Spin-polarized electrons in the n = 1 Landau level at ν = 1/9 with finite-thickness Coulomb repulsion: bounds in the thermodynamic limit

Spin-polarized electrons are restricted to the n = 1 Landau level of the infinite plane, at filling ν = 1/9. In units of the magnetic length ℓ and e²/ℓ, the potential's Fourier transform is 2πf(q)/q with f = (8 + 18 q + 12 q²)/[8(1 + 2 q)³], the level's form factor is F(q) exp(−q²/4) with F = 1 − (1/2) q², and a uniform background cancels the q = 0 term. Bound e, the least energy per particle of a translation-invariant state.

Bounds are rounded outwards (lower ones down, upper ones up). Gaps come from the printed numbers.

A full level has the exchange energy −X, with X = ½∫ f F² exp(−q²/2) dq ≈ 0.160212 (rounded up), and uniform Hartree–Fock has e₀ = −νX ≈ −0.01780. Fourier components b_G of the local filling add Σ b_G² U(G)/(2ν), where U is the direct minus the exchange potential. These periodic states (the crystals are triangular), averaged over translations, bound e from above. Each shows its first shells with |b_G| > 0.002, with U at the unrounded G, and r collects the other shells and the rounding.
Stripes of wave number 0.9, G ≈ 0.90, 1.80, 2.70: e₀ + (9/2)·[2·0.109²·(−0.243) + 2·0.102²·(−0.261) + 2·0.092²·(−0.237) + r] ≤ −0.109, with r ≈ −0.0052.
Electron crystal, G ≈ 0.90, 1.56, 1.80: e₀ + (9/2)·[6·0.091²·(−0.243) + 6·0.061²·(−0.270) + 6·0.050²·(−0.262) + r] ≤ −0.12956, with r ≈ −0.002806.
Two-electron bubbles, G ≈ 0.63, 1.10, 1.27: e₀ + (9/2)·[6·0.090²·(−0.092) + 6·0.057²·(−0.273) + 6·0.044²·(−0.278) + r] ≤ −0.096, with r ≈ −0.0044.
Three-electron bubbles, G ≈ 0.52, 0.90, 1.04: e₀ + (9/2)·[6·0.090²·0.075 + 6·0.057²·(−0.243) + 6·0.043²·(−0.268) + r] ≤ −0.055, with r ≈ −0.0044.

The pair projector on relative angular momentum m has the Fourier transform 4π L_m(q²) exp(−q²/2), with Laguerre's L_m. A positive-definite interaction costs at least its Hartree energy less its self-energy, which for that projector is ν − (−1)^m per particle. Pairs with even m don't occur, so their energies can be changed freely, and the others can be lowered. So add any pair energies w_m with w_m ≤ 0 for odd m and P(q) = f F² + 2q Σ w_m L_m(q²) ≥ 0 for q ≥ 0. Then e ≥ −X − (8/9) Σ_even w_m + (10/9) Σ_odd w_m.
With w₀, …, w₄ = −0.0263, −0.0141, −0.0138, −0.0051, 0, Σ w_m L_m(x) = −0.0593 + 0.057 x − 0.0291 x²/2! + 0.0051 x³/3!, at x = q². An exact root count shows P ≥ 0, with local minima of 4.0×10⁻⁵ at q ≈ 1.20 and 0.0057 at q ≈ 2.65. So e ≥ −0.160212 + (−8/9)·(−0.0401) + (10/9)·(−0.0192) ≥ −0.14591.
With w₀, …, w₈ = −0.0587, −0.0361, −0.0315, −0.0178, −0.0097, −0.0052, −0.0023, −0.0009, 0, Σ w_m L_m(x) = −0.1622 + 0.2374 x − 0.2485 x²/2! + 0.1861 x³/3! − 0.1017 x⁴/4! + 0.0379 x⁵/5! − 0.0086 x⁶/6! + 0.0009 x⁷/7!, at x = q². An exact root count shows P ≥ 0, with local minima of 2.5×10⁻⁶ at q ≈ 0.99, 0.00012 at q ≈ 1.97, 0.0044 at q ≈ 3.08 and 0.63 at q ≈ 4.33. So e ≥ −0.160212 + (−8/9)·(−0.1022) + (10/9)·(−0.06) ≥ −0.13604.

The table gives nearly the best such bound, with w_m to six places, as more m are used, so its rows are separate certificates that can beat the more coarsely rounded working above. It also describes the dual optimum (uncertified): the rings where P = 0, which carry all its structure factor, and its pairs per particle in each channel, which would be 2/9 without correlations.
m ≤ | e ≥ | gap | first rings, q | pairs, m = 1, 3, … | time
0 | −0.16022 | 27% | – | – | 40 ms
2 | −0.16022 | 27% | – | – | 0.1 s
4 | −0.14576 | 14% | 1.20, 2.67 | 0, 0 | 0.2 s
6 | −0.13926 | 8.7% | 1.06, 2.22, 3.60 | 0, 0, 0 | 0.4 s
8 | −0.13598 | 5.7% | 0.98, 1.97, 3.08 | 0, 0, 0, 0 | 0.3 s
12 | −0.13359 | 3.6% | 0.92, 1.73, 2.58 | 0, 0, 0, 0 | 0.3 s
20 | −0.13324 | 3.3% | 0.90, 1.66, 2.43 | 0, 0, 0, 0 | 0.6 s
32 | −0.13321 | 3.3% | 0.90, 1.64, 2.22 | 0, 0, 0, 0 | 1 s
So −0.13321 ≤ e ≤ −0.12956, with the lower bound from the row m ≤ 32, whose own certificate isn't printed. Gaps are shares of e₀ − (−0.12956) = 0.11176, and include the trial state's error.

Other fillings, with m ≤ 20:
ν | e ≥ | e ≤ | best state tried
1/6 | −0.14344 | −0.13747 | electron crystal
1/4 | −0.15034 | −0.14140 | electron crystal
1/3 | −0.15257 | −0.14227 | electron crystal
2/5 | −0.15380 | −0.14378 | two-electron bubbles
1/2 | −0.15538 | −0.14574 | two-electron bubbles